Raising a lower bound with dressed operators: the valence electrons of hydrogen sulfide

Hydrogen sulfide (H₂S, SMILES S). Bond lengths in Å: S–H2, S–H3 1.33. We keep 8 electrons in 6 localized RHF/6-31G* orbitals, and freeze the other 10. Filled in the mean field: 1 = σ(S–H2), 2 = σ(S–H3), 3 = sp(S), 4 = p(S). Empty: 5 = σ*(S–H2), 6 = σ*(S–H3).

Let a_p and b_p remove an up and a down electron from orbital p, and E_pq = a_p†a_q + b_p†b_q. Then H = Σ h_pq E_pq + ½ Σ (pq|rs) (E_pq E_rs − δ_qr E_ps) is defined by these rounded integrals, with h_pq = h_qp and (pq|rs) = (qp|rs) = (rs|pq). Any others are set to zero. That can drop small repulsion integrals, apart from their mean field, which we add to h. With that and the rounding, this H is only a model of the active space. Energies are in millihartree.
h11 = −3547, h22 = −3547, h33 = −3487, h44 = −3186, h55 = −2740, h66 = −2740, h12 = −156, h13 = −212, h15 = −343, h16 = −89, h23 = −212, h25 = −89, h26 = −343, h35 = −76, h36 = −76, h56 = 66
(11|11) = 635, (11|22) = 361, (11|33) = 366, (11|44) = 393, (11|55) = 547, (11|66) = 353, (22|22) = 635, (22|33) = 366, (22|44) = 393, (22|55) = 353, (22|66) = 547, (33|33) = 574, (33|44) = 449, (33|55) = 384, (33|66) = 384, (44|44) = 462, (44|55) = 379, (44|66) = 379, (55|55) = 527, (55|66) = 344, (66|66) = 527
(13|13) = 19, (14|14) = 26, (15|15) = 133, (16|16) = 15, (23|23) = 19, (24|24) = 26, (25|25) = 15, (26|26) = 133, (34|34) = 78, (35|35) = 45, (36|36) = 45, (45|45) = 20, (46|46) = 20, (56|56) = 15
(11|12) = 19, (11|13) = 32, (11|15) = −44, (11|16) = 17, (11|25) = 29, (11|26) = 61, (11|35) = 65, (22|12) = 19, (22|15) = 61, (22|16) = 29, (22|23) = 32, (22|25) = 17, (22|26) = −44, (22|36) = 65, (33|15) = 86, (33|26) = 86, (33|35) = −21, (33|36) = −21, (33|56) = −26, (44|13) = 19, (44|15) = 69, (44|23) = 19, (44|26) = 69, (55|15) = −55, (55|25) = 18, (55|26) = 59, (55|35) = 40, (66|15) = 59, (66|16) = 18, (66|26) = −55, (66|36) = 40
(13|15) = 17, (13|35) = 24, (13|36) = −15, (14|34) = 22, (14|45) = 19, (15|26) = 23, (23|26) = 17, (23|35) = −15, (23|36) = 24, (24|34) = 22, (24|46) = 19, (34|45) = 16, (34|46) = 16, (35|36) = −20

E₀ is the lowest energy of this finite-basis H for 8 electrons with total spin 0. ⟨H⟩ is linear in the moments γ_pq = ⟨E_pq⟩ and Γ(pq|rs) = ⟨E_pq E_rs⟩ − δ_qr γ_ps, the spin-free one- and two-electron reduced density matrices (RDMs). As H is real, we can take the state to be real, with γ_pq = γ_qp and Γ(pq|rs) = Γ(rs|pq) = Γ(qp|sr). Minimizing ⟨H⟩ over all values of the moments that meet a chosen set of necessary conditions is a semidefinite program, and gives a lower bound (the variational 2-RDM method, or bootstrap).

Our operators are the excitations E_pq, the triplet excitations M_pq = √6 b_p†a_q, the singlet pairs S_pq = b_q a_p + b_p a_q, the triplet pairs T_pq = √6 a_q a_p, the hole pairs S† and T†, and c_p = √2 a_p and c†. The square roots only clear fractions. Averaging a state over all directions of its spin leaves γ and Γ unchanged, so we always do so, for trial states too. Then γ and Γ determine the averages of our operators' products. Normal ordering gives
⟨S_pq†S_rs⟩ = Γ(pr|qs) + Γ(ps|qr)
⟨T_pq†T_rs⟩ = Γ(pr|qs) − Γ(ps|qr)
For holes, add 2δ_pq w_rs + 2δ_rs w_pq − δ_ps w_rq − δ_rq w_ps to each Γ(pq|rs), where w = δ − γ.

The N-representability conditions that we impose are:
- Sum rules, two for the number of electrons and one for the total spin: Σ γ_pp = 8, Σ_r Γ(pq|rr) = 7γ_pq and Σ_r Γ(pr|rq) = −2γ_pq.
- Box bounds: 0 ≤ γ_pp ≤ 2, 0 ≤ Γ(pp|qq) ≤ 4, and any other γ is within ±1 and Γ within ±2.
- ⟨A†A⟩ ≥ 0 for each single operator A above.
- The square O†O has ⟨O†O⟩ ≥ 0 for every real combination O of the operators in a chosen basis, so that their moment matrix ⟨A†B⟩ is positive semidefinite. It has a block for each type of operator, and the constant 1 counts as type E. Complete blocks give the P (S, T), Q (S†, T†) and G (E, M) conditions.

This H is small enough to diagonalize, so we do that first. To make a trial state, we take the main kets of the exact lowest state, and optimize and round their amplitudes. This trial state, which we don't normalize, gives an upper bound. In its kets, pq creates the singlet pair a_p†b_q† + a_q†b_p†, and pp creates a_p†b_p†.
ψ = 500|11 22 33 44⟩ − 49|11 33 44 66⟩ − 49|22 33 44 55⟩ − 14|11 22 44 55⟩ − 14|11 22 44 66⟩ + 8|11 22 44 56⟩ − 8|11 23 44 66⟩ − 8|13 22 44 55⟩ − 7|11 22 33 55⟩ − 7|11 22 33 66⟩ − 6|15 26 33 44⟩ + 5|33 44 55 66⟩ − 4|11 33 44 55⟩ − 4|12 33 44 55⟩ − 4|12 33 44 66⟩ − 4|22 33 44 66⟩ + 2|11 22 35 44⟩ + 2|11 22 36 44⟩ − 2|11 26 33 44⟩ + 2|11 33 44 56⟩ − 2|15 22 33 44⟩ + 2|22 33 44 56⟩ + |11 23 44 56⟩ + |11 44 55 66⟩ + |13 22 44 56⟩ + |22 44 55 66⟩
Its energy is U ≈ −16282.986, and its correlation energy, counted from its first ket, is 31. The orbitals hold 1.98, 1.98, 1.99, 2.00, 0.02 and 0.02 electrons, each rounded separately. By the gap we mean U minus the lower bound, and by a gain or loss a rise or fall of the lower bound. We also solve with complete blocks beforehand, and use that bound and E₀ to judge our progress and decide when to stop.

We start with these operators in the basis:
Complete blocks: E, M
The bound is then −16297.78.

The solver's cost grows with the size of the moment matrix, so here we add dressed operators: fixed combinations of up to 7 terms, each of which takes only one row. To find candidates, we take the matrix that each block would have if it were complete, as 1 − θ times its value at the minimizer plus θ times its value in ψ. We search it for small submatrices with a negative eigenvalue, and round the lowest eigenvectors of the most promising. There are three ways to use each: imposing only its own square, adding it to the basis as one operator, so that it can mix with the others in its block, and adding each of its terms separately. Each way includes the one before. At each step we try each candidate as one operator, and keep the one that gains most. Afterwards we compare the three ways for the winner and a random sample of the others. Choices are made before rounding, and ties or very near ties are broken arbitrarily. Gains, losses and computed bounds follow from the rounded gaps, so a very small gain or loss shows as zero. Moments, matrix entries, weights and other diagnostics are each rounded from unrounded values, so they can disagree in the last digits, or show as zero when small. Numbers are computed in floating point unless they are called proved. Proved bounds are rounded outwards, and the windows between them come from the printed numbers, as do percentages. By the minimizer we mean the optimal moments, taken near their analytic centre if they aren't unique.

The dual solution is a certificate: it writes ⟨H⟩ as the bound plus nonnegative terms, such as weighted squares. A term's slack is its value in ψ, so the slacks add up to the gap and show where the bound, or ψ, falls short. In a tight certificate, an operator's square can therefore have a large weight only if the operator nearly annihilates ψ. A certificate's split into squares isn't unique, so squares that we quote in different places can come from different splits. If a square averages to −v at the minimizer, forcing it up to zero should raise the bound by about kv²/2, where k is its stiffness. A new operator often gains more than that, since it allows other squares too. One extra solve gives the stiffness of every square: 1/k = gᵀ(∇²Φ)⁻¹g, where g is the gradient of that average with respect to the independent moments, and Φ = −μ Σ log det is the interior-point solver's barrier, summed over the blocks and scalar inequalities, at the central path's point with μ = gap/200.

Step 1. The gap is 14.79. We try 15 candidates, and show 5.
Terms with most slack, taking at most one from each block: the square of E11 + E22 − 0.72 E33 − 2.6 + … with weight 40 has 1.9; the square of M16 + M25 + 0.67 M56 + 0.67 M65 + … with weight 8.8 has 1.5.
The off-diagonal moments that lower the minimizer's energy most, relative to ψ, are Γ(15|15) = −0.23 (−0.19 in ψ; coefficient 133 in ⟨H⟩, counting every term with this moment), Γ(26|26) = −0.23 (−0.19 in ψ; coefficient 133 in ⟨H⟩) and Γ(35|35) = −0.16 (−0.06 in ψ; coefficient 45 in ⟨H⟩).
The minimizer has Γ(16|16) = −0.21 (−0.02 in ψ; coefficient 15 in ⟨H⟩), Γ(25|25) = −0.21 (−0.02 in ψ; coefficient 15 in ⟨H⟩), Γ(11|11) = 1.96, Γ(12|12) = 0.00, Γ(15|15) = −0.23, Γ(22|22) = 1.96, Γ(26|26) = −0.23, Γ(55|55) = 0.040, Γ(56|56) = 0.003 and Γ(66|66) = 0.040. For O = S55 + S66 + 0.2 S11 + 0.2 S22,
⟨O†O⟩ = 2Γ(55|55) + 2Γ(66|66) + 0.08Γ(11|11) + 0.08Γ(22|22) + 4Γ(56|56) + 0.8Γ(15|15) + 0.8Γ(25|25) + 0.8Γ(16|16) + 0.8Γ(26|26) + 0.16Γ(12|12) = 0.47 (diagonal) − 0.69 (cross terms) = −0.22, against 0.092 in ψ.
θ | O | ⟨O†O⟩ | in ψ | k | kv²/2 | gain from its square | as one operator | as separate terms
0 | S55 + S66 + 0.2 S11 + 0.2 S22 | −0.22 | 0.092 | 100 | 2.4 | 2.27 | 2.27 | 2.45
0.7 | S55 + S66 + 0.1 S11 + 0.1 S22 + 0.1 S33 + 0.06 S44 | −0.24 | 0.019 | 180 | 5.2 | 4.87 | 4.87 | 5.87
0.7 | S11† + S22† + 0.8 S33† + 0.7 S44† + 0.2 S55† + 0.2 S66† | −0.73 | 0.035 | 30 | 8.0 | 8.02 | 8.02 | 10.90
0 | T35† − 0.8 T36† + 0.7 T15† + 0.6 T25† − 0.3 T26† | −0.028 | 0.010 | 480 | 0.19 | 0.35 | 0.35 | 0.59
0.7 | T35† − T36† + 0.6 T15† − 0.6 T26† − 0.2 T16† + 0.2 T25† | −0.029 | 0.0017 | 380 | 0.16 | 0.30 | 0.30 | 0.69
We keep S11† + S22† + 0.8 S33† + 0.7 S44† + 0.2 S55† + 0.2 S66†. To see why S22† and S66† go together, note that S22†|11 33 44 66⟩ = S66†|11 22 33 44⟩. These kets have amplitudes −49 and 500 in ψ, so they cancel in S22† + 0.098 S66†. Its square averages to 0.00041 in ψ, against 0.038 for S22† alone.

Step 2. The gap is 6.77. We try 11 candidates, and show 6.
Terms with most slack: the square of E33 − 0.52 E31 − 0.52 E32 − 0.61 + … with weight 88 has 1.1; the square of S11† + S22† + 0.8 S33† + 0.7 S44† + … with weight 21 has 0.7.
Off the diagonal, the energy is lowered most by Γ(35|35) = −0.12 (−0.06 in ψ; coefficient 45 in ⟨H⟩), Γ(36|36) = −0.12 (−0.06 in ψ; coefficient 45 in ⟨H⟩) and Γ(15|15) = −0.210 (−0.193 in ψ; coefficient 133 in ⟨H⟩).
The minimizer has γ56 = −0.0073 (−0.0040 in ψ; coefficient 132 in ⟨H⟩) and γ55 = 0.030 (0.023 in ψ). For A = T35† and B = T36†,
⟨A†A⟩ = 6 − 3γ33 − 3γ55 + Γ(33|55) − Γ(35|53) = 0
⟨A†B⟩ = −3γ56 + Γ(33|56) − Γ(35|63) = 0.012, ⟨B†B⟩ = 6 − 3γ33 − 3γ66 + Γ(33|66) − Γ(36|63) = 0
So O = A − B has ⟨O†O⟩ = −0.024, against 0.0044 in ψ.
θ | O | ⟨O†O⟩ | in ψ | k | kv²/2 | gain from its square | as one operator | as separate terms
0 | S55 + S66 + 0.1 S11 + 0.1 S22 + 0.1 S33 | −0.024 | 0.018 | 76 | 0.02 | 0.03 | 0.03 | 0.08
0 | S11† − S22† + 0.1 S55† − 0.1 S66† | −0.091 | 0.0008 | 300 | 1.2 | 1.76 | 1.76 | 2.42
0 | T35† − T36† | −0.024 | 0.0044 | 1500 | 0.43 | 0.64 | 0.64 | 0.64
0.7 | T35† − 0.8 T36† + 0.2 T25† | −0.024 | 0.0019 | 2600 | 0.75 | 1.05 | 1.05 | 1.14
0 | T35† − T36† − 0.2 T16† + 0.2 T25† | −0.033 | 0.0020 | 1700 | 0.93 | 1.26 | 1.26 | 1.29
0 | T35† − 0.8 T36† + 0.3 T25† | −0.025 | 0.0028 | 2400 | 0.75 | 1.08 | 1.08 | 1.14
We keep S11† − S22† + 0.1 S55† − 0.1 S66†. Note that S11†|22 33 44 55⟩ = S55†|11 22 33 44⟩. These kets have amplitudes −49 and 500 in ψ, so they cancel in S11† + 0.098 S55†. Its square averages to 0.00041 in ψ, against 0.038 for S11† alone.

Step 3. The gap is 5.01. We try 13 candidates, and show 4.
Slack in each block or other part of the certificate, leaving out any that rounds to zero: single operators 0.1, E 2.3, M 1.3, S† 1.3.
Terms with most slack: the square of S11† + S22† + 0.8 S33† + 0.7 S44† + … with weight 35 has 1.2; the square of E33 − 0.65 E31 − 0.65 E32 − 0.75 + … with weight 78 has 0.9; the square of M35 − M36 − 0.6 M31 + 0.6 M32 + … with weight 28 has 0.45.
Off the diagonal, the energy is lowered most by Γ(35|35) = −0.09 (−0.06 in ψ; coefficient 45 in ⟨H⟩), Γ(36|36) = −0.09 (−0.06 in ψ; coefficient 45 in ⟨H⟩) and γ16 = 0.005 (0.000 in ψ; coefficient −178 in ⟨H⟩).
θ | O | ⟨O†O⟩ | in ψ | k | kv²/2 | gain from its square | as one operator | as separate terms
0.7 | S55 + 0.9 S66 + 0.1 S11 + 0.1 S22 + 0.06 S33 − 0.03 S12 − 0.03 S13 | −0.042 | 0.0053 | 120 | 0.11 | 0.15 | 0.15 | 0.17
0.7 | S55 + S66 + 0.1 S11 + 0.1 S22 + 0.07 S33 | −0.042 | 0.011 | 96 | 0.08 | 0.12 | 0.12 | 0.13
0.7 | S33† + 0.7 S22† + 0.1 S66† − 0.05 S56† + 0.04 S55† | −0.030 | 0.0006 | 1200 | 0.54 | 0.77 | 1.09 | 2.21
0 | T15 − 0.9 T26 + 0.3 T16 − 0.3 T25 − 0.2 T35 | −0.0052 | 0.015 | 450 | 0.01 | 0.01 | 0.01 | 0.01
We keep S33† + 0.7 S22† + 0.1 S66† − 0.05 S56† + 0.04 S55†. Since S22† puts an electron into the nearly full σ(S–H3), it nearly annihilates ψ, and its square averages to only 0.038 there.

Step 4. The gap is 3.92. We try 17 candidates, and show 5.
The minimizer has Γ(12|56) = 0.003 (−0.001 in ψ; coefficient 0 in ⟨H⟩) and γ66 = 0.0258 (0.0235 in ψ). For A = T15† and B = T26†,
⟨A†A⟩ = 6 − 3γ11 − 3γ55 + Γ(11|55) − Γ(15|51) = 0
⟨A†B⟩ = Γ(12|56) − Γ(16|52) = 0.0061, ⟨B†B⟩ = 6 − 3γ22 − 3γ66 + Γ(22|66) − Γ(26|62) = 0
So O = A − B has ⟨O†O⟩ = −0.012, against 0.0025 in ψ.
θ | O | ⟨O†O⟩ | in ψ | k | kv²/2 | gain from its square | as one operator | as separate terms
0 | S55 + S66 + 0.1 S11 + 0.1 S22 + 0.1 S44 + 0.06 S33 | −0.046 | 0.028 | 87 | 0.09 | 0.10 | 0.10 | 0.16
0.7 | S22† + S44† + 0.8 S13† + 0.4 S11† + 0.12 S66† + 0.06 S55† | −0.032 | 0.0009 | 400 | 0.20 | 0.25 | 0.38 | 1.16
0 | T15 − T26 + 0.3 T16 − 0.3 T25 − 0.2 T35 + 0.2 T36 | −0.0024 | 0.014 | 370 | <0.01 | 0.00 | 0.00 | 0.00
0 | T15† − T26† | −0.012 | 0.0025 | 580 | 0.04 | 0.07 | 0.07 | 0.07
0.7 | T15† − T26† + 0.8 T35† − 0.7 T36† − 0.2 T16† + 0.2 T25† | −0.032 | 0.0016 | 350 | 0.18 | 0.31 | 0.31 | 0.78
We keep S22† + S44† + 0.8 S13† + 0.4 S11† + 0.12 S66† + 0.06 S55†. Since S11† puts an electron into the nearly full σ(S–H2), it nearly annihilates ψ, and its square averages to only 0.038 there.

Step 5. The gap is 3.54. We try 14 candidates, and show 6.
Slack by part: single operators 0.14, E 1.65, M 1.31, S† 0.44.
Off the diagonal, the energy is lowered most by Γ(35|36) = 0.07 (0.03 in ψ; coefficient −40 in ⟨H⟩), γ25 = 0.006 (0.000 in ψ; coefficient −178 in ⟨H⟩) and Γ(22|36) = 0.007 (0.015 in ψ; coefficient 130 in ⟨H⟩).
The minimizer has Γ(35|36) = 0.07 (0.03 in ψ; coefficient −40 in ⟨H⟩) and Γ(23|23) = 0.010 (0.006 in ψ; coefficient 19 in ⟨H⟩). For A = S33†, B = S22†, C = S56† and D = S55†,
⟨A†A⟩ = 4 − 4γ33 + 2Γ(33|33) = 0.0134
⟨A†B⟩ = 2Γ(23|23) = 0.0200, ⟨B†B⟩ = 4 − 4γ22 + 2Γ(22|22) = 0.041
⟨A†C⟩ = 2Γ(35|36) = 0.136, ⟨B†C⟩ = 2Γ(25|26) = 0.008, ⟨C†C⟩ = 2 − γ55 − γ66 + Γ(55|66) + Γ(56|65) = 1.96
⟨A†D⟩ = 2Γ(35|35) = −0.12, ⟨B†D⟩ = 2Γ(25|25) = −0.11, ⟨C†D⟩ = −2γ56 + 2Γ(55|56) = 0.01, ⟨D†D⟩ = 4 − 4γ55 + 2Γ(55|55) = 3.94
So O = A − 0.4B − 0.07C + 0.02D has ⟨O†O⟩ = −0.0065, against 0.0039 in ψ.
θ | O | ⟨O†O⟩ | in ψ | k | kv²/2 | gain from its square | as one operator | as separate terms
0 | S55 + S66 + 0.1 S11 + 0.1 S22 + 0.06 S33 | −0.038 | 0.010 | 77 | 0.06 | 0.06 | 0.06 | 0.07
0 | S35† − S36† | −0.0054 | 0.0015 | 8800 | 0.13 | 0.17 | 0.18 | 0.19
0 | S33† + 0.5 S44† − 0.4 S11† − 0.4 S22† − 0.1 S56† | −0.010 | 0.011 | 1400 | 0.07 | 0.08 | 0.20 | 0.78
0 | S33† − 0.4 S22† − 0.07 S56† | −0.0050 | 0.0062 | 8400 | 0.11 | 0.11 | 0.34 | 0.45
0 | S33† − 0.4 S22† − 0.07 S56† + 0.02 S55† | −0.0065 | 0.0039 | 10000 | 0.21 | 0.19 | 0.29 | 0.78
0 | T35† − T36† | −0.013 | 0.0044 | 1600 | 0.14 | 0.18 | 0.18 | 0.19
We keep S33† − 0.4 S22† − 0.07 S56†.

Step 6. The gap is 3.20. We try 15 candidates, and show 5.
The minimizer has Γ(12|13) = −0.0033 (−0.0003 in ψ; coefficient 0 in ⟨H⟩). For A = S11†, B = S23† and C = S55†,
⟨A†A⟩ = 4 − 4γ11 + 2Γ(11|11) = 0.041
⟨A†B⟩ = 2Γ(12|13) = −0.0066, ⟨B†B⟩ = 2 − γ22 − γ33 + Γ(22|33) + Γ(23|32) = 0.002
⟨A†C⟩ = 2Γ(15|15) = −0.401, ⟨B†C⟩ = 2Γ(25|35) = −0.003, ⟨C†C⟩ = 4 − 4γ55 + 2Γ(55|55) = 3.94
So O = A + 0.9B + 0.1C has ⟨O†O⟩ = −0.011, against 0.0002 in ψ.
θ | O | ⟨O†O⟩ | in ψ | k | kv²/2 | gain from its square | as one operator | as separate terms
0 | S11† + 0.9 S23† + 0.1 S55† | −0.011 | 0.0002 | 640 | 0.04 | 0.05 | 0.12 | 0.36
0.7 | S11† + 0.6 S23† + 0.4 S22† − 0.3 S33† + 0.1 S55† + 0.04 S66† | −0.012 | 0.0007 | 1200 | 0.09 | 0.10 | 0.19 | 0.49
0 | S11† + 0.1 S55† + 0.03 S66† | −0.0043 | 0.0021 | 11000 | 0.10 | 0.11 | 0.26 | 0.44
0 | T15† − T26† + 0.2 T25† | −0.016 | 0.0015 | 430 | 0.06 | 0.08 | 0.08 | 0.16
0 | T26† + 0.2 T16† | −0.0020 | 0.0011 | 20000 | 0.04 | 0.06 | 0.06 | 0.11
We keep S11† + 0.1 S55† + 0.03 S66†.

Step 7. The gap is 2.936. We try 17 candidates, and show 5.
The minimizer has γ56 = −0.0064 (−0.0040 in ψ; coefficient 132 in ⟨H⟩) and γ66 = 0.0266 (0.0235 in ψ). For A = T35† and B = T36†,
⟨A†A⟩ = 6 − 3γ33 − 3γ55 + Γ(33|55) − Γ(35|53) = 0.007
⟨A†B⟩ = −3γ56 + Γ(33|56) − Γ(35|63) = 0.0107, ⟨B†B⟩ = 6 − 3γ33 − 3γ66 + Γ(33|66) − Γ(36|63) = 0.007
So O = A − B has ⟨O†O⟩ = −0.0074, against 0.0044 in ψ.
θ | O | ⟨O†O⟩ | in ψ | k | kv²/2 | gain from its square | as one operator | as separate terms
0 | S22† + 0.9 S44† − 0.7 S13† + 0.3 S12† + 0.13 S66† + 0.06 S55† | −0.016 | 0.0060 | 550 | 0.070 | 0.083 | 0.166 | 0.276
0.7 | S22† + 0.8 S44† − 0.7 S13† + 0.4 S12† + 0.11 S66† + 0.03 S55† | −0.012 | 0.0003 | 590 | 0.042 | 0.051 | 0.145 | 0.276
0 | T15 − 0.8 T26 + 0.25 T16 − 0.2 T25 − 0.2 T35 + 0.13 T36 + 0.1 T56 | −0.00049 | 0.010 | 460 | <0.001 | 0.000 | 0.000 | 0.000
0 | T15 − 0.8 T26 + 0.25 T16 − 0.2 T25 − 0.2 T35 + 0.14 T36 | −0.00035 | 0.010 | 460 | <0.001 | 0.000 | 0.000 | 0.000
0 | T35† − T36† | −0.0074 | 0.0044 | 1200 | 0.033 | 0.067 | 0.067 | 0.067
We keep S22† + 0.9 S44† − 0.7 S13† + 0.3 S12† + 0.13 S66† + 0.06 S55†.

Step 8. The gap is 2.770. We try 15 candidates, and show 6.
The minimizer has Γ(56|56) = −0.0069 (0.005 in ψ; coefficient 15 in ⟨H⟩), Γ(11|11) = 1.98, Γ(12|12) = 0.01, Γ(15|15) = −0.197, Γ(16|16) = −0.040, Γ(22|22) = 1.98, Γ(25|25) = −0.048, Γ(26|26) = −0.200, Γ(55|55) = 0.024 and Γ(66|66) = 0.025. For O = S55 + S66 + 0.1 S11 + 0.1 S22,
⟨O†O⟩ = 2Γ(55|55) + 2Γ(66|66) + 0.02Γ(11|11) + 0.02Γ(22|22) + 4Γ(56|56) + 0.4Γ(15|15) + 0.4Γ(25|25) + 0.4Γ(16|16) + 0.4Γ(26|26) + 0.04Γ(12|12) = 0.177 (diagonal) − 0.221 (cross terms) = −0.044, against 0.022 in ψ.
θ | O | ⟨O†O⟩ | in ψ | k | kv²/2 | gain from its square | as one operator | as separate terms
0 | S55 + S66 + 0.1 S11 + 0.1 S22 + 0.1 S33 | −0.057 | 0.018 | 100 | 0.16 | 0.094 | 0.094 | 0.123
0 | S55 + S66 + 0.1 S11 + 0.1 S22 | −0.044 | 0.022 | 98 | 0.095 | 0.062 | 0.062 | 0.071
0.7 | S55 + 0.9 S66 + 0.1 S11 + 0.1 S22 + 0.05 S33 + 0.03 S44 | −0.064 | 0.0063 | 120 | 0.25 | 0.145 | 0.145 | 0.157
0 | S44† + 0.9 S23† + 0.8 S33† + 0.7 S15† + 0.7 S26† + 0.05 S55† + 0.03 S66† | −0.022 | 0.0030 | 350 | 0.085 | 0.118 | 0.184 | 0.335
0.7 | S23† + 0.8 S44† + 0.5 S11† + 0.4 S26† + 0.3 S15† + 0.07 S55† | −0.012 | 0.0007 | 610 | 0.044 | 0.051 | 0.141 | 0.335
0 | T15† − T26† | −0.013 | 0.0025 | 440 | 0.037 | 0.046 | 0.046 | 0.046
We keep S44† + 0.9 S23† + 0.8 S33† + 0.7 S15† + 0.7 S26† + 0.05 S55† + 0.03 S66†. Note that S33†|11 22 44 55⟩ = S55†|11 22 33 44⟩. These kets have amplitudes −14 and 500 in ψ, so they cancel in S33† + 0.028 S55†. Its square averages to 0.0051 in ψ, against 0.0082 for S33† alone.

Step 9. The gap is 2.586. We try 14 candidates, and show 6.
Slack by part: single operators 0.11, E 1.16, M 0.78, S† 0.54.
Off the diagonal, the energy is lowered most by Γ(15|26) = −0.064 (−0.047 in ψ; coefficient 46 in ⟨H⟩), Γ(22|36) = 0.010 (0.015 in ψ; coefficient 130 in ⟨H⟩), Γ(11|35) = 0.010 (0.015 in ψ; coefficient 130 in ⟨H⟩) and Γ(26|26) = −0.198 (−0.193 in ψ; coefficient 133 in ⟨H⟩).
The minimizer has γ66 = 0.027 (0.023 in ψ) and Γ(12|56) = 0.005 (−0.001 in ψ; coefficient 0 in ⟨H⟩). For A = T15† and B = T26†,
⟨A†A⟩ = 6 − 3γ11 − 3γ55 + Γ(11|55) − Γ(15|51) = 0
⟨A†B⟩ = Γ(12|56) − Γ(16|52) = 0.009, ⟨B†B⟩ = 6 − 3γ22 − 3γ66 + Γ(22|66) − Γ(26|62) = 0
So O = A − B has ⟨O†O⟩ = −0.018, against 0.0025 in ψ.
θ | O | ⟨O†O⟩ | in ψ | k | kv²/2 | gain from its square | as one operator | as separate terms
0 | S55 + S66 + 0.1 S11 + 0.1 S22 + 0.1 S33 | −0.061 | 0.018 | 120 | 0.22 | 0.129 | 0.129 | 0.164
0 | S55 + S66 + 0.1 S11 + 0.1 S22 | −0.049 | 0.022 | 120 | 0.14 | 0.084 | 0.084 | 0.097
0.7 | S66 + 0.9 S55 + 0.1 S11 + 0.1 S22 + 0.06 S33 − 0.04 S23 + 0.03 S44 | −0.073 | 0.0047 | 150 | 0.40 | 0.215 | 0.215 | 0.232
0 | S22† + 0.9 S15† − 0.8 S44† + 0.08 S66† | −0.0063 | 0.0017 | 1100 | 0.022 | 0.036 | 0.050 | 0.118
0 | T15 − 0.9 T26 + 0.3 T16 − 0.2 T25 − 0.2 T35 | −0.0035 | 0.013 | 370 | 0.002 | 0.002 | 0.002 | 0.002
0 | T15† − T26† | −0.018 | 0.0025 | 450 | 0.073 | 0.075 | 0.075 | 0.075
We keep S66 + 0.9 S55 + 0.1 S11 + 0.1 S22 + 0.06 S33 − 0.04 S23 + 0.03 S44. Note that S66|11 33 44 66⟩ = S22|11 22 33 44⟩. These kets have amplitudes −49 and 500 in ψ, so they cancel in S66 + 0.098 S22. Its square averages to 0.0067 in ψ, against 0.045 for S66 alone.

Step 10. The gap is 2.371. We try 11 candidates, and show 4.
Terms with most slack: the square of E11 + 0.97 E55 − 0.95 E22 − 0.92 E66 + … with weight 57 has 0.39; the square of S33† + 0.53 S11† + 0.51 S44† + 0.41 S22† + … with weight 110 has 0.30.
The minimizer has γ66 = 0.027 (0.023 in ψ) and γ55 = 0.0265 (0.0235 in ψ). For A = T26†, B = T15†, C = T35† and D = T36†,
⟨A†A⟩ = 6 − 3γ22 − 3γ66 + Γ(22|66) − Γ(26|62) = 0
⟨A†B⟩ = Γ(12|56) − Γ(16|52) = 0.007, ⟨B†B⟩ = 6 − 3γ11 − 3γ55 + Γ(11|55) − Γ(15|51) = 0
⟨A†C⟩ = Γ(23|65) − Γ(25|63) = −0.005, ⟨B†C⟩ = −3γ13 + Γ(13|55) − Γ(15|53) = −0.001, ⟨C†C⟩ = 6 − 3γ33 − 3γ55 + Γ(33|55) − Γ(35|53) = 0.006
⟨A†D⟩ = −3γ23 + Γ(23|66) − Γ(26|63) = −0.001, ⟨B†D⟩ = Γ(13|56) − Γ(16|53) = −0.003, ⟨C†D⟩ = −3γ56 + Γ(33|56) − Γ(35|63) = 0.012, ⟨D†D⟩ = 6 − 3γ33 − 3γ66 + Γ(33|66) − Γ(36|63) = 0.007
So O = A − 0.9B + 0.8C − 0.6D has ⟨O†O⟩ = −0.026, against 0.0014 in ψ.
θ | O | ⟨O†O⟩ | in ψ | k | kv²/2 | gain from its square | as one operator | as separate terms
0.7 | S44† + 0.64 S23† − 0.6 S11† + 0.3 S36† − 0.05 S55† | −0.0038 | 0.00052 | 2300 | 0.017 | 0.025 | 0.047 | 0.233
0.7 | T15† − 0.9 T26† + 0.2 T25† | −0.015 | 0.0014 | 690 | 0.078 | 0.077 | 0.077 | 0.151
0 | T26† − 0.9 T15† + 0.7 T35† − 0.6 T36† + 0.3 T23† | −0.026 | 0.0012 | 270 | 0.091 | 0.091 | 0.091 | 0.146
0 | T26† − 0.9 T15† + 0.8 T35† − 0.6 T36† | −0.026 | 0.0014 | 250 | 0.085 | 0.085 | 0.085 | 0.127
We keep T26† − 0.9 T15† + 0.7 T35† − 0.6 T36† + 0.3 T23†.

Step 11. The gap is 2.280. We try 15 candidates, and show 5.
The minimizer has γ66 = 0.0269 (0.0235 in ψ) and γ56 = −0.0055 (−0.0040 in ψ; coefficient 132 in ⟨H⟩). For A = T35†, B = T36† and C = T25†,
⟨A†A⟩ = 6 − 3γ33 − 3γ55 + Γ(33|55) − Γ(35|53) = 0.0065
⟨A†B⟩ = −3γ56 + Γ(33|56) − Γ(35|63) = 0.0095, ⟨B†B⟩ = 6 − 3γ33 − 3γ66 + Γ(33|66) − Γ(36|63) = 0.007
⟨A†C⟩ = −3γ23 + Γ(23|55) − Γ(25|53) = −0.012, ⟨B†C⟩ = Γ(23|56) − Γ(26|53) = −0.003, ⟨C†C⟩ = 6 − 3γ22 − 3γ55 + Γ(22|55) − Γ(25|52) = 0.05
So O = A − 0.9B + 0.2C has ⟨O†O⟩ = −0.0067, against 0.0022 in ψ.
θ | O | ⟨O†O⟩ | in ψ | k | kv²/2 | gain from its square | as one operator | as separate terms
0 | S55 + 0.1 S11 − 0.03 S13 + 0.03 S33 + 0.02 S22 + 0.02 S44 | −0.0010 | 0.0016 | 3700 | 0.002 | 0.002 | 0.017 | 0.031
0.7 | S44† − 0.6 S15† − 0.6 S26† − 0.5 S13† − 0.3 S11† + 0.3 S36† − 0.2 S22† | −0.0083 | 0.00093 | 1500 | 0.052 | 0.071 | 0.090 | 0.256
0 | T35† − 0.9 T36† + 0.2 T25† | −0.0067 | 0.0022 | 1300 | 0.029 | 0.044 | 0.047 | 0.054
0 | T36† − 0.9 T35† + 0.6 T26† + 0.2 T16† − 0.1 T25† | −0.010 | 0.0016 | 760 | 0.038 | 0.058 | 0.060 | 0.247
0 | T15† + 0.1 T25† | −0.0010 | 0.00041 | 92000 | 0.046 | 0.062 | 0.072 | 0.073
We keep S44† − 0.6 S15† − 0.6 S26† − 0.5 S13† − 0.3 S11† + 0.3 S36† − 0.2 S22†.

Step 12. The gap is 2.190. We try 13 candidates, and show 6.
The minimizer has γ55 = 0.0259 (0.0235 in ψ) and γ56 = −0.0054 (−0.0040 in ψ; coefficient 132 in ⟨H⟩). For A = T35†, B = T36†, C = T15† and D = T25†,
⟨A†A⟩ = 6 − 3γ33 − 3γ55 + Γ(33|55) − Γ(35|53) = 0.0061
⟨A†B⟩ = −3γ56 + Γ(33|56) − Γ(35|63) = 0.0096, ⟨B†B⟩ = 6 − 3γ33 − 3γ66 + Γ(33|66) − Γ(36|63) = 0.006
⟨A†C⟩ = −3γ13 + Γ(13|55) − Γ(15|53) = −0.0007, ⟨B†C⟩ = Γ(13|56) − Γ(16|53) = 0.0001, ⟨C†C⟩ = 6 − 3γ11 − 3γ55 + Γ(11|55) − Γ(15|51) = 0
⟨A†D⟩ = −3γ23 + Γ(23|55) − Γ(25|53) = −0.011, ⟨B†D⟩ = Γ(23|56) − Γ(26|53) = −0.003, ⟨C†D⟩ = −3γ12 + Γ(12|55) − Γ(15|52) = −0.008, ⟨D†D⟩ = 6 − 3γ22 − 3γ55 + Γ(22|55) − Γ(25|52) = 0.05
So O = A − 0.8B + 0.6C + 0.2D has ⟨O†O⟩ = −0.010, against 0.0023 in ψ.
θ | O | ⟨O†O⟩ | in ψ | k | kv²/2 | gain from its square | as one operator | as separate terms
0 | S55 − S66 + 0.8 S26 − 0.7 S15 − 0.3 S36 − 0.08 S22 + 0.07 S11 | −0.0050 | 0.010 | 170 | 0.002 | 0.002 | 0.002 | 0.024
0.7 | S44† + 0.8 S35† − 0.6 S36† + 0.4 S13† + 0.3 S26† − 0.1 S22† + 0.01 S55† | −0.0074 | 0.00070 | 810 | 0.022 | 0.023 | 0.054 | 0.287
0.7 | T35† − T36† − 0.1 T16† + 0.1 T25† | −0.0086 | 0.0017 | 1100 | 0.041 | 0.056 | 0.063 | 0.074
0 | T35† − 0.8 T36† + 0.6 T15† + 0.2 T25† | −0.010 | 0.0023 | 1100 | 0.055 | 0.068 | 0.068 | 0.241
0.7 | T35† − T36† + 0.5 T15† − 0.5 T26† − 0.2 T16† + 0.2 T25† | −0.013 | 0.0017 | 560 | 0.047 | 0.065 | 0.069 | 0.401
0 | T15† + 0.2 T25† | −0.0011 | 0.0011 | 29000 | 0.018 | 0.023 | 0.032 | 0.087
We keep T35† − T36† + 0.5 T15† − 0.5 T26† − 0.2 T16† + 0.2 T25†.

Step 13. The gap is 2.121. We try 14 candidates, and show 5.
θ | O | ⟨O†O⟩ | in ψ | k | kv²/2 | gain from its square | as one operator | as separate terms
0 | S44† + 0.8 S35† + 0.4 S26† + 0.1 S16† + 0.03 S55† + 0.02 S66† | −0.0050 | 0.0025 | 1500 | 0.019 | 0.019 | 0.038 | 0.269
0 | S44† + 0.7 S35† + 0.03 S55† + 0.02 S66† | −0.0034 | 0.0021 | 3300 | 0.019 | 0.019 | 0.047 | 0.214
0 | T15† + 0.2 T25† | −0.0013 | 0.0011 | 32000 | 0.027 | 0.032 | 0.055 | 0.205
0 | T26† + 0.8 T15† + 0.5 T35† + 0.2 T16† + 0.2 T25† | −0.0077 | 0.0019 | 3200 | 0.095 | 0.150 | 0.227 | 0.332
0.7 | T26† + 0.9 T15† + 0.3 T35† + 0.1 T16† + 0.1 T25† | −0.0067 | 0.00078 | 4000 | 0.090 | 0.187 | 0.237 | 0.332
We keep T26† + 0.9 T15† + 0.3 T35† + 0.1 T16† + 0.1 T25†.

Step 14. The gap is 1.884. We try 15 candidates, and show 5.
θ | O | ⟨O†O⟩ | in ψ | k | kv²/2 | gain from its square | as one operator | as separate terms
0 | S66 − 0.9 S55 + 0.08 S22 − 0.07 S11 | −0.0095 | 0.0048 | 640 | 0.029 | 0.029 | 0.038 | 0.062
0 | S66 − 0.3 S55 + 0.1 S22 − 0.03 S23 + 0.02 S33 | −0.0047 | 0.0029 | 2300 | 0.025 | 0.027 | 0.037 | 0.050
0 | T15† + 0.7 T23† − 0.4 T35† + 0.3 T13† + 0.3 T36† | −0.0076 | 0.00065 | 2000 | 0.058 | 0.060 | 0.083 | 0.128
0 | T15† + 0.7 T23† | −0.0045 | 0.00088 | 3300 | 0.033 | 0.037 | 0.062 | 0.088
0.7 | T15† + 0.7 T23† + 0.3 T13† + 0.1 T25† + 0.1 T36† | −0.0064 | 0.00033 | 3000 | 0.061 | 0.062 | 0.090 | 0.128
We keep T15† + 0.7 T23† + 0.3 T13† + 0.1 T25† + 0.1 T36†.

Step 15. The gap is 1.794. We try 13 candidates, and show 5.
Slack by part: E 0.58, M 0.70, S 0.03, S† 0.35, T† 0.13.
θ | O | ⟨O†O⟩ | in ψ | k | kv²/2 | gain from its square | as one operator | as separate terms
0 | S55 − S66 + 0.1 S11 − 0.07 S22 | −0.013 | 0.0063 | 560 | 0.047 | 0.046 | 0.047 | 0.095
0.7 | S55 − 0.8 S66 + 0.09 S11 − 0.07 S22 − 0.03 S13 | −0.013 | 0.0017 | 850 | 0.072 | 0.064 | 0.065 | 0.167
0 | S55 − 0.4 S66 + 0.1 S11 | −0.0037 | 0.0080 | 2000 | 0.014 | 0.014 | 0.014 | 0.039
0.7 | S33† − 0.7 S23† + 0.04 S66† + 0.03 S55† − 0.03 S56† | −0.0017 | 0.00011 | 18000 | 0.026 | 0.031 | 0.098 | 0.140
0 | S33† − 0.7 S23† + 0.04 S55† − 0.04 S56† + 0.04 S66† | −0.0019 | 0.00068 | 21000 | 0.038 | 0.042 | 0.103 | 0.140
We keep S33† − 0.7 S23† + 0.04 S55† − 0.04 S56† + 0.04 S66†. Note that S33†|11 22 44 66⟩ = S66†|11 22 33 44⟩. These kets have amplitudes −14 and 500 in ψ, so they cancel in S33† + 0.028 S66†. Its square averages to 0.0051 in ψ, against 0.0082 for S33† alone.

With 15 dressed operators, the bound is −16284.677 and the gap is 1.691. We stop here to keep the program small. The operators' squares alone would leave a gap of 2.863, and their separate terms (28 operators) would leave 1.501.
For comparison, a greedy search with up to 15 plain operators, which also adds many operators at once and prunes them, picks these, with the gap after each: S11†, S22†, S55† and S66† → 9.46; S33† → 6.02; S44† → 3.89; S56† → 2.804; S12† → 2.703; T15†, T16†, T25†, T26†, T35† and T36† → 2.178; S13† → 2.137.

Completing every block, which gives all of P, Q and G, would leave a gap of 1.063. Adding the T1 and T2 conditions as well, ⟨O†O + OO†⟩ ≥ 0 for every cubic O, would leave 0.149.

The sum-of-squares certificate for the conditions that we chose, rounded to rational numbers and verified in exact arithmetic, proves E₀ ≥ −16284.678. These are some of its main squares:
weight | operator | slack
318 | E26 − 0.18 E66 − 0.16 E22 + 0.1 E62 + … | 0.12
316 | E15 − 0.17 E55 − 0.17 E11 + 0.11 E22 + … | 0.12
55 | E35 + 0.78 E11 + 0.75 E55 − 2.05 + … | 0.11
48 | E36 + 0.75 E66 + 0.74 E22 − 1.87 + … | 0.10
42 | M15 + 0.42 M35 − 0.37 M31 + 0.19 M25 + … | 0.07
37 | M26 + 0.41 M36 − 0.38 M32 + 0.18 M16 + … | 0.06

With the trial state, we have proved −16284.678 ≤ E₀ ≤ −16282.985, a window of 1.693, or 5.5% of ψ's correlation energy. Our earlier diagonalization gave E₀ ≈ −16283.130, so the lower bound is off by 1.548 and the upper by 0.145.